Quantum bond vibrations in a C₁₉H₁₅⁺ skeleton with two six-membered rings and one seven-membered ring

In a Su–Schrieffer–Heeger model without Coulomb terms, 18 π electrons in all, each of spin ½, move on 19 carbon atoms, bonded along 1–2–3–4–5–6–7–8–3, 4–13–14–15–16–17–18–19–14, 5–9–10–11–12–13. The one-electron matrix h has −t on each of the 21 bonds, and each t is the coordinate of its own untruncated oscillator, with the potential (t − 1)²/κ and the quantum ω. In units of an unstrained bond's hopping, κ = 0.6 and ω = 0.1. Enclose the ground energy E, counted from the free oscillators' zero-point energy.

Bounds are rounded outwards (lower ones down, upper ones up), and both terms of a bond's energy are rounded so as to lower it. The tables' gaps come from the printed numbers.

At t = 1, det(x + h) = (x − 1)(x + 1)(x¹⁷ − 20x¹⁵ + 162x¹³ − 689x¹¹ − 2x¹⁰ + 1667x⁹ + 20x⁸ − 2320x⁷ − 72x⁶ + 1784x⁵ + 114x⁴ − 679x³ − 76x² + 96x + 16). The occupied Hückel levels are −2.440, −2.088, −1.771, −1.577, −1.320, −1.136, −1.000, −0.863, −0.592, which before rounding give −25.577. A Lewis structure that doubles 2–3, 4–13, 5–6, 7–8, 9–10, 11–12, 14–19, 15–16, 17–18, at t = 1.6, gives E ≤ −9·2.6 = −23.4.

At any geometry the electrons' energy is at least −tr|X| − μ, with X = h − μ, and tr|X| ≤ tr(A + XA⁻¹X)/2 for every matrix A > 0. That is quadratic in the t's, so H lies above a set of softened harmonic oscillators. For μ = 0 and a diagonal A, each atom adds −A/2. A bond gains −ct², with c the mean of 1/A on its two atoms, and its ground energy is −c/(1 − κc) + (ω/2)(√(1 − κc) − 1).
A = 2.1, as in McClelland's bound, gives E ≥ −19·1.05 − 21(0.6667 + 0.0078) = −34.1145. Better, take A = 1.5 on the one atom with one bond, 2 on the 13 atoms with two bonds and 2.4 on the five atoms with three bonds:
one bond of type 1–2: c = 7/12, 1 − κc = 13/20, energy −0.8975 − 0.0097
nine bonds of type 2–2: c = 1/2, 1 − κc = 7/10, energy −0.7143 − 0.0082
seven bonds of type 2–3: c = 11/24, 1 − κc = 29/40, energy −0.6322 − 0.0075
four bonds of type 3–3: c = 5/12, 1 − κc = 3/4, energy −0.5556 − 0.0067
So E ≥ −(1·1.5 + 13·2 + 5·2.4)/2 − 1·0.9072 − 9·0.7225 − 7·0.6397 − 4·0.5623 = −33.8868.

From above, relaxing the bonds to t = 1 + κp, with p the bond order, moves the levels to −3.25, −2.86, −2.44, −2.15, −1.82, −1.55, −1.41, −1.23, −0.91, at an elastic cost of 4.844. From the unrounded levels, that determinant gives E ≤ −30.403, and mixing in states with one phonon and one electron–hole pair gives E ≤ −30.463 (30 ms). The unrounded levels' HOMO–LUMO gap goes from 0.772 to 1.172. The tables give upper minus lower bound relative to the upper bound's gain over Hückel, here 4.886. The choice A = |X|, with μ at the Fermi level, makes the inequality exact at one geometry. At the relaxed one its diagonal is 1.45, 1.89, 2.09, 2.06, 2.13, 1.78, 1.86, 1.78, 1.75, 1.83, 1.80, 1.79, 2.03, 2.13, 1.81, 1.88, 1.84, 1.88, 1.81. The first two rows are worked above, and each later bound is a separate certificate with a full matrix A.
A | E ≥ | gap
a number | −34.1145 | 75%
by number of bonds | −33.8868 | 70%
|X| with every t ≈ 1.37 | −30.790 | 6.7%
|X| at the relaxed geometry | −30.653 | 3.9%
optimized (50 ms) | −30.649 | 3.8%

At the relaxed geometry the comparison potential touches the true one and is convex, so for classical nuclei that geometry is the global minimum (to 10⁻⁶ in energy). The optimized A leaves frequencies of 0.66 to 0.86 times ω. Against the determinant it loses 0.246, 1.2% of that in the potential's minimum and 98.8% in zero-point energy, while the phonon admixture gains 0.060. Uncertified:
bonds | Hückel p | relaxed t | mean t in the lower bound
1–2 | 0.90 | 1.56 | 1.55
2–3 | 0.42 | 1.22 | 1.22
3–4, 4–13 | 0.52 | 1.31 | 1.31
3–8 | 0.64 | 1.41 | 1.40
4–5 | 0.51 | 1.31 | 1.31
5–6 | 0.56 | 1.33 | 1.33
5–9 | 0.54 | 1.32 | 1.31
6–7 | 0.70 | 1.43 | 1.43
7–8 | 0.63 | 1.36 | 1.36
9–10 | 0.69 | 1.42 | 1.42
10–11 | 0.61 | 1.36 | 1.36
11–12 | 0.66 | 1.40 | 1.40
12–13, 14–15, 14–19 | 0.60 | 1.37 | 1.36
13–14 | 0.41 | 1.23 | 1.23
15–16, 18–19 | 0.68 | 1.41 | 1.41
16–17, 17–18 | 0.66 | 1.39 | 1.39

one change | range of relaxed t | E ≥, relaxed A | E ≥, optimized A | E ≤ | gap
ω = 0.03 | as above | −30.479 | −30.479 | −30.422 | 1.2%
ω = 0.3 | as above | −31.149 | −31.122 | −30.565 | 11%
ω = 0.5 | as above | −31.645 | −31.576 | −30.650 | 18%
ω = 1 | as above | −32.885 | −32.651 | −30.821 | 35%
κ = 0.1 | 1.04 to 1.09 | −26.428 | −26.428 | −26.391 | 4.5%
κ = 0.2 | 1.08 to 1.18 | −27.277 | −27.276 | −27.206 | 4.3%
κ = 0.3 | 1.12 to 1.27 | −28.123 | −28.122 | −28.020 | 4.2%
κ = 1.2 | 1.37 to 2.14 | −35.694 | −35.684 | −35.355 | 3.4%
κ = 1.5 | 1.44 to 2.43 | −38.219 | −38.200 | −37.806 | 3.2%